A moment hierarchy for spins 5/2 on a ring of 3 linked tetrahedra

All 12 sites have spin s = 5/2. H = Σ J Sᵢ·Sⱼ over 21 bonds:
J = 1 on the path 1–2–…–12, 1–3, 1–4, 1–12, 2–4, 5–7, 5–8, 6–8, 9–11, 9–12, 10–12
It has 2.2×10⁹ states and 48 site symmetries. Enclose its ground-state energy E₀.

Bounds are rounded outwards (lower ones down, upper ones up). Gaps and percentages come from the printed bounds.

Luttinger–Tisza. As a matrix, J + diag(μ) ⪰ 0 for μ = 2 on {1,4,5,8,9,12} and 1 on {2,3,6,7,10,11}. Then H + ½Σ μSᵢ² is a sum of squares, and E₀ ≥ −½Σ μ s(s+1) = −½(6×2×8.75 + 6×1×8.75) ≥ −78.750. With s² instead, unentangled states have ⟨H⟩ ≥ −56.250.

Or split H into solvable pieces and their symmetry images, and add up the minima. S(A) sums the spins on the sites A:
  0.5 S(1,2,3,4)² ≥ 0; likewise S(5,6,7,8)² and S(9,10,11,12)²
  S₁·S₁₂ ≥ −(5/2)×(5/2 + 1) = −8.75; likewise S₄·S₅ and S₈·S₉
Subtract the squares' s(s+1) terms, 6×8.75 = 52.5. So E₀ ≥ −3×8.75 − 52.5 = −78.75.

From above, couple spins of sizes a and b to c (a ⊗ b → c), step by step. In a coupled state Sᵢ acts as gᵢS(A) (projection theorem), with g = 1 at first. Joining A to B adds the energy K times the product S(A)·S(B), where K = Σ J gᵢgⱼ over the bonds between them:
  Align S(1,5) to 5: g = 1/2.
  Align S(8,12) to 5: g = 1/2.
  S₂ with S₃, 5/2 ⊗ 5/2 → 0: product (0 − 8.75 − 8.75)/2 = −8.75, K = 1, energy −8.75.
  S(8,12) with S₉, 5 ⊗ 5/2 → 5/2: product (8.75 − 30 − 8.75)/2 = −15, K = 2×1×(1/2) = 1, energy −15; g scales by (30 − 15)/8.75 = 12/7 and −5/7.
  S₆ with S₇, 5/2 ⊗ 5/2 → 0: product (0 − 8.75 − 8.75)/2 = −8.75, K = 1, energy −8.75.
  S₁₀ with S₁₁, 5/2 ⊗ 5/2 → 0: product (0 − 8.75 − 8.75)/2 = −8.75, K = 1, energy −8.75.
  S(1,5) with S(8,9,12), 5 ⊗ 5/2 → 5/2: product (8.75 − 30 − 8.75)/2 = −15, K = 2×1×(1/2)×(6/7) = 6/7, energy −90/7; g scales by (30 − 15)/8.75 = 12/7 and −5/7.
  S(1,5,8,9,12) with S₄, 5/2 ⊗ 5/2 → 0: product (0 − 8.75 − 8.75)/2 = −8.75, K = 2×1×(6/7) = 12/7, energy −15.
So E₀ ≤ −3×8.75 − 2×15 − 90/7 = −1935/28, with S = 0.

Matrix-product states of spin 0 keeping 10, 30, 100 and 146 multiplets (3 s) certify E₀ ≤ −69.776, −70.166, −70.1847 and −70.1847. From below, minimize ⟨H⟩ over moments that obey ⟨O†O⟩ ≥ 0 for O in a growing span of operators, and two commutator conditions that any ground state meets. Quadratics are Sᵢ·Sⱼ, Sᵢ×Sⱼ and the symmetric traceless tensors SᵢᵃSⱼᵇ (also with i = j). Gaps are relative to the best trial energy, −70.1847:
  the identity and the 12 spins, which is Luttinger–Tisza with the best μ (9 moments, <0.1 s): E₀ ≥ −78.750, gap 12%
  + quadratics on the 21 bonds (84 moments, <0.1 s): E₀ ≥ −70.597, gap 0.59%
  + quadratics on 39 pairs within distance 2 (152 moments, 0.1 s): E₀ ≥ −70.301, gap 0.17%
  + quadratics on all 66 pairs (176 moments, 0.2 s): E₀ ≥ −70.300, gap 0.16%
  + ⟨[H, Sᵢ·Sⱼ×Sₖ]⟩ = 0 (176 moments, 0.1 s): E₀ ≥ −70.297, gap 0.16%
  + ⟨[O†, [H, O]]⟩ ≥ 0 (176 moments, 0.7 s): E₀ ≥ −70.254, gap 0.099%
  + Sᵢ(Sⱼ·Sₖ) and Sᵢ·Sⱼ×Sₖ on connected sites (658 moments, 1 s): E₀ ≥ −70.1871, gap 0.0034%
So −5.84893 ≤ E₀/12 ≤ −5.84872. Entanglement gains at least −56.25 + 70.1847 = 13.9347, and the enclosure's width, 0.0024, is 0.017% of that.

The quadratics gain 8.45 in reaching −70.300. That bound falls to −70.777 (6% of the gain lost) without Sᵢ·Sⱼ, falls to −77.988 (91% of the gain lost) without Sᵢ×Sⱼ and barely changes without the tensors.

Uncertified mean ⟨Sᵢ·Sⱼ⟩ in the last relaxation (trial state in brackets), for 51 of the 66 pairs:
  distance 1: −0.01 (0.00) on 12 pairs like 1–2, −7.31 (−7.32) on 3 pairs like 1–4, −7.32 (−7.32) on 3 pairs like 1–12, −8.74 (−8.75) on 3 pairs like 2–3
  distance 2: 5.86 (5.88) on 6 pairs like 1–5, 0.01 (0.00) on 12 pairs like 1–10
  distance 3: 0.00 (0.00) on 12 pairs like 1–6
The pieces' gap of 12% arises as the trial state's unrounded correlations give 0.5 S(1,2,3,4)² ≈ 1.4 against 0 and S₁·S₁₂ ≈ −7.3 against −8.75.

With ⟨H⟩ at most the trial energy, quadratics and commutators certify that in any ground state ⟨Sᵢ·Sⱼ⟩, averaged over the 12 pairs like 1–2, is in [−2.39, 0.01], which leaves its sign open. Likewise S(S+1) ≤ 0.6, so the total spin is 0.